Casimir inequalities for the spin-(½, 1) Heisenberg sawtooth chain

Each cell n ∈ ℤ has spins aₙ and bₙ of lengths ½ and 1 (ħ = 1), and

H = Σₙ [2 (aₙ·bₙ + bₙ·aₙ₊₁) − aₙ·aₙ₊₁].

Bound the ground-state energy per cell, e, in exact rationals by adding angular momenta.

Bounds and percentage ranges are rounded outwards (lower ends down, upper ends up), but a fraction's decimal after ≈ is rounded to the nearest. The gap and percentages come from the printed bounds.

Averaged over n, let x = ⟨aₙ·bₙ + bₙ·aₙ₊₁⟩/2 and y = ⟨aₙ·aₙ₊₁⟩, so that e = 4x − y. A block here is two groups of spins, with one coupling inside each and one between them. The pairs in a group of total length A add up to [A(A + 1) − Σs(s + 1)]/2, and groups of lengths A ≥ B have a scalar product in [−B(A + 1), AB]. A block's lowest level, averaged over its images under the lattice's symmetries, is a linear inequality on the means, and a linear program combines these.

Single bonds give x ≥ −1 and y ≤ 1/4, so e ≥ −4 − 1/4 = −17/4 = −4.25.

Blocks of three spins:
- a₂·(b₁ + b₂) ≥ −½×(2 + 1), so x ≥ −3/4 (the last optimum had −1).
Then e = 4x − y ≥ −3 − 1/4 = −13/4 = −3.25. An optimal point is x = −3/4, y = 1/4. Such blocks of four, five or six gain nothing in x and y alone.

All two-group blocks of up to six among seven consecutive spins (ordered a₁, b₁, a₂, …), with 9 unknowns, stay at −13/4.

From above, take products of blocks in which two groups at full length are coupled to their least total spin. The projection theorem gives the moments, and a bond between blocks has their product. Periods of 1, 2, 3 and 4 cells were searched.
- Single spins, repeated every cell: point a₁ up and b₁ down. Then x = −1/2 and y = 1/4, so e ≤ −9/4 = −2.25.
- Pairs: nothing lower was found.
- Up to five spins, repeated every two cells: couple b₁ + b₂ (spin 2) with a₁ + a₂ (spin 1) to total spin 1, pointing up, so that, for example, ⟨a₁·b₁⟩ = −3/4, ⟨bᶻ₁⟩ = 3/4 and ⟨aᶻ₁⟩ = −1/4. Then x = (−3×3/4 − 3/16)/4 = −39/64 and y = (1/4 + 1/16)/2 = 5/32, so e ≤ −83/32 ≈ −2.5938.

Numerically, locally translation-invariant density matrices on 9 spins certify e ≥ −3.1014 (2 s for the best cluster tried), and a matrix-product state of bond dimension 32 certifies e ≤ −3.0980 (0.4 s). The gap between the rational bounds −13/4 and −83/32 is 0.656, about 21% of |e| ≈ 3.0980. By the numerical bounds, the rational lower bound's own error is 22 to 24% of that gap.

The matrix-product state has x = −0.7255 and y = 0.1960 (uncertified). Its excess over −13/4 is the sum of each inequality's slack times its multiplier:

inequality | slack | multiplier | product
x ≥ −3/4 | 0.0245 | 4 | 0.0980
y ≤ 1/4 | 0.0540 | 1 | 0.0540

These products, from the rounded means, add up to 0.1520.